7 repelling beads joined by 7 springs

Classical beads a to g move in three dimensions. Each of the springs ab, bc, bg, cd, cg, de, df has the energy r²/2, and each of the 21 pairs of beads adds 1/r, r being their distance. Springs can cross. Enclose the lowest energy E₀.

Bounds are rounded outwards (lower ones down, upper ones up), the best c down, and energies in other dimensions up. Gaps come from the printed bounds.

For any w > 0, 1/r ≥ m(w) − wr²/2 with m = (3/2)w^(1/3), and equality at w = 1/r³. Giving each pair a weight w leaves Σ m(w) plus a quadratic form in the positions, with the matrix Ω = L − L(w), where L is the springs' graph Laplacian and L(w) that of the weights. So Ω ⪰ 0 proves E₀ ≥ Σ m(w).

Equal weights. The degrees are 1, 3, 3, 3, 1, 1, 2, and det(λ − L) = λ(λ − 1)(λ − 3)(λ⁴ − 10λ³ + 31λ² − 30λ + 7). Its lowest nonzero root, 0.3403, must cover the eigenvalue 7w of L(w), so w = 0.04861 (rounded down) and E₀ ≥ 11.49.

Paths. There are 7, 7, 5, 2 pairs at graph distances D = 1, 2, 3, 4. Try w = c/D³. By Cauchy–Schwarz a pair's r² is at most D times the sum of r² along a shortest path, so it loads each spring there by c/D², shared equally among such paths. The loads, divided by c, are
cd: 1 + 4/4 + 5/9 + 2/16 = 2.6806
bc: 1 + 2/4 + 3/9 + 2/16 = 1.9583
de df: 1 + 2/4 + 2/9 + 1/16 = 1.7847
ab: 1 + 2/4 + 1/9 + 2/16 = 1.7361
cg: 1 + 1/4 + 2/9 = 1.4722
bg: 1 + 1/4 = 1.25
Loads up to 1 keep Ω ⪰ 0, so c ≈ 0.3731. The unrounded c gives m ≈ 1.0798, 0.5399, 0.3599, 0.2700 and E₀ ≥ 13.67. Testing Ω directly allows c = 0.4886, for 14.96.

Free weights. E is convex in the Gram matrix of the beads, so its minimum in 6 dimensions is easy to find, and its unrounded distances give the best w, here rounded down.
pairs | D | r | w | m
ab | 1 | 1.206 | 0.57 | 1.24370
bc | 1 | 1.300 | 0.454 | 1.15286
bg | 1 | 1.037 | 0.897 | 1.44662
cd | 1 | 1.496 | 0.298 | 1.00191
cg | 1 | 1.093 | 0.765 | 1.37187
de df | 1 | 1.214 | 0.558 | 1.23491
ac | 2 | 2.485 | 0.0651 | 0.60342
ag | 2 | 2.113 | 0.106 | 0.70989
bd | 2 | 2.766 | 0.0472 | 0.54209
ce cf | 2 | 2.465 | 0.0667 | 0.60832
dg | 2 | 2.482 | 0.0654 | 0.60434
ef | 2 | 1.843 | 0.159 | 0.81263
ad | 3 | 3.898 | 0.0168 | 0.38417
be bf | 3 | 3.669 | 0.0202 | 0.40852
eg fg | 3 | 3.382 | 0.0258 | 0.44323
ae af | 4 | 4.757 | 0.00929 | 0.31533
Ω has the diagonal 0.224, 0.991, 1.285, 1.457, 0.161, 0.161, 0.115, and exact elimination finds only the positive pivots 0.224, 0.164, 0.187, 0.06, 0.001, 0.0005. So E₀ ≥ 15.8941. Weights of 14 digits (<0.01 s) give 15.901572, and with the best of 150 descents in 3D,
15.901572 ≤ E₀ ≤ 15.901573.

Relative to the upper bound, the gap is 28% with equal weights, 14% with paths, 5.9% with the best c and under 0.0001% with free weights. The relaxed optimum spans 3 dimensions (numerically), with Σx² = 20.1, 1.70, 1.14 along its principal axes. The best energies found in 1D (17.0822) and in 2D (15.9053) obey the same bound.